Ground-state bootstrap of a loop of three Josephson junctions

Superconducting islands 1 and 2 and the ground, 0, are joined by the junctions 1–0, 1–2 and 2–0 (area 2). A junction of the default area, 1, has capacitance C and Josephson energy 15, in units of e²/2C. A further capacitance 2C joins 1–2. H = 4nᵀc⁻¹n + V, where c is the capacitance matrix in units of C, nⱼ = −i ∂/∂φⱼ counts Cooper pairs, with no cut-off, and
  V = −15 cos φ₁ − 30 cos φ₂ − 15 cos(φ₁ − φ₂).
Bound the ground energy E₀ on both sides.

Bounds, including derived ones, are rounded outwards (lower ones down, upper ones up). Gaps and growth factors come from the printed numbers.

Here c = [4, −3; −3, 5], so the charging energy is (20n₁² + 24n₁n₂ + 16n₂²)/11. The ground state is invariant under (φ₁, φ₂) → (−φ₁, −φ₂). For an angle θ, write i[H, θ] = 2κm with [θ, m] = i, and V′ = i[m, V]. The stationarity of m sin tθ is the recursion 2κt⟨m cos tθ m⟩ = ⟨V′ sin tθ⟩ − ½κt³⟨cos tθ⟩. For instance, at t = 1:
  θ = φ₁: κ = 20/11, m = n₁ + 0.6n₂, V′ = 15 sin φ₁ + 18 sin φ₂ + 6 sin(φ₁ − φ₂)
    ⟨m cos θ m⟩ = (165 − 20⟨cos φ₁⟩ + 66⟨cos φ₂⟩ − 165⟨cos 2φ₁⟩ − 198⟨cos(φ₁ + φ₂)⟩ + 198⟨cos(φ₁ − φ₂)⟩ − 66⟨cos(2φ₁ − φ₂)⟩)/80
  θ = φ₁ − φ₂: κ = 12/11, m = (2n₁ − n₂)/3, V′ = 10 sin φ₁ − 10 sin φ₂ + 15 sin(φ₁ − φ₂)
    ⟨m cos θ m⟩ = (165 + 110⟨cos φ₁⟩ + 110⟨cos φ₂⟩ − 12⟨cos(φ₁ − φ₂)⟩ − 110⟨cos(2φ₁ − φ₂)⟩ − 110⟨cos(φ₁ − 2φ₂)⟩ − 165⟨cos(2φ₁ − 2φ₂)⟩)/48
  θ = φ₂: κ = 16/11, m = 0.75n₁ + n₂, V′ = 11.25 sin φ₁ + 30 sin φ₂ − 3.75 sin(φ₁ − φ₂)
    ⟨m cos θ m⟩ = (1320 + 165⟨cos φ₁⟩ − 64⟨cos φ₂⟩ − 495⟨cos(φ₁ + φ₂)⟩ + 495⟨cos(φ₁ − φ₂)⟩ − 1320⟨cos 2φ₂⟩ − 165⟨cos(φ₁ − 2φ₂)⟩)/256

For a real periodic F, H is the local energy ε = (H exp F)/exp F plus a positive form in the operators ∂ⱼ − ∂ⱼF. Take
  F = 1.3 cos φ₁ + 2.7 cos φ₂ + 2.4 cos(φ₁ − φ₂)
  ∂₁F = −1.3 sin φ₁ − 2.4 sin(φ₁ − φ₂)
  ∂₂F = −2.7 sin φ₂ + 2.4 sin(φ₁ − φ₂)
  ε = (−5489 − 8246 cos φ₁ − 15588 cos φ₂ + 845 cos 2φ₁ + 2106 cos(φ₁ + φ₂) − 8916 cos(φ₁ − φ₂) + 2916 cos 2φ₂ + 1248 cos(2φ₁ − φ₂) + 1296 cos(φ₁ − 2φ₂) + 1728 cos(2φ₁ − 2φ₂))/550
A sum of squares proves ε ≥ −51.36, so E₀ ≥ −51.36. With more harmonics,
  F = 1.46 cos φ₁ + 3.49 cos φ₂ − 0.07 cos(φ₁ + φ₂) + 3 cos(φ₁ − φ₂) − 0.17 cos 2φ₂ − 0.17 cos(2φ₁ − 2φ₂)
  ε = (−872611 − 854198 cos φ₁ − 1434720 cos φ₂ + 100068 cos 2φ₁ + 305124 cos(φ₁ + φ₂) − 892856 cos(φ₁ − φ₂) + 437004 cos 2φ₂ − 16352 cos(2φ₁ + φ₂) + 198932 cos(2φ₁ − φ₂) − 63986 cos(φ₁ + 2φ₂) + 259040 cos(φ₁ − 2φ₂) − 94928 cos 3φ₂ + 476 cos(3φ₁ − φ₂) + 735 cos(2φ₁ + 2φ₂) + 229200 cos(2φ₁ − 2φ₂) + 3332 cos(φ₁ + 3φ₂) − 20876 cos(φ₁ − 3φ₂) + 4624 cos 4φ₂ − 19856 cos(3φ₁ − 2φ₂) − 23732 cos(2φ₁ − 3φ₂) − 61200 cos(3φ₁ − 3φ₂) + 2312 cos(2φ₁ − 4φ₂) + 3468 cos(4φ₁ − 4φ₂))/55000
Now ε ≥ −51.15, so E₀ ≥ −51.15.

At level L, an operator O combines products of up to L of V's exponentials, and of up to L − 1 with one nⱼ. Every state has ⟨O†O⟩ ≥ 0, and the ground state is stationary and has ⟨O†[H, O]⟩ ≥ 0 too. The least and greatest ⟨H⟩ that they allow bound E₀, by exactly checked semidefinite duals. The gap is from the lower bound to the best trial energy, relative to the zero-point energy, E₀ − min V ≈ 8.99.

L | operators | lower, from ⟨O†O⟩ alone | lower | upper | gap | seconds
1 | 9 | −51.31 | −51.29 | none | 0.031 | 0.09
2 | 33 | −51.0140 | −51.01192 | −50.63 | 2.9×10⁻⁵ | 0.5
3 | 75 | −51.011714 | −51.01166330 | −51.01078 | 6.5×10⁻⁸ | 4

Trial states give E₀ ≤ −49.34 (a product state) and E₀ ≤ −51.01166272 (all |nⱼ| ≤ 15). With constraints left out at level 2:

restriction | lower | distance from the best trial energy grows by
⟨O†[H, O]⟩ ≥ 0 only at level 1, stationarity kept | −51.0139 | ×8.7
no product of two exponentials | −51.0153 | ×14
no new operator uses φ₁ | −51.01212 | ×1.8
no new operator uses φ₁ − φ₂ | −51.01234 | ×2.6
no new operator uses φ₂ | −51.01263 | ×3.8

The constraints bound other means too. The last two columns are uncertified.

mean of | certified at level 2, with ⟨H⟩ ≤ the trial energy | an optimum of ⟨O†O⟩ ≥ 0 at level 1 | product state
cos φ₁ | [0.90672, 0.90675] | 0.91 | 0.91
cos(φ₁ − φ₂) | [0.92592, 0.92595] | 0.93 | 0.85
cos φ₂ | [0.93077, 0.93079] | 0.93 | 0.94
n₁² | [1.83854, 1.83884] | 1.71 | 1.35
n₁n₂ | [−1.18827, −1.18802] | −1.11 | 0 within 10⁻⁴
n₂² | [2.50988, 2.51016] | 2.35 | 1.87

O = −0.2 sin φ₁ + 0.2 sin φ₂ − sin(φ₁ − φ₂) has zero mean, ⟨O[H, O]⟩ ≤ 1.356 and ⟨O²⟩ ≥ 0.189, so E₁ − E₀ ≤ 7.175 (diagonalization gives 7.084). With a flux phase of π/2 on junction 1–2 instead, level 2 and a trial state put E₀ in [−44.43153, −44.43137], higher by at least 6.58. With a flux phase of π on junction 1–2 instead, level 2 and a trial state put E₀ in [−27.754, −27.732], higher by at least 23.2. The harmonic approximation min V + ½Σω, with min V ≈ −60 and ω ≈ 7.39, 10.95, gives −50.83, which is provably too high.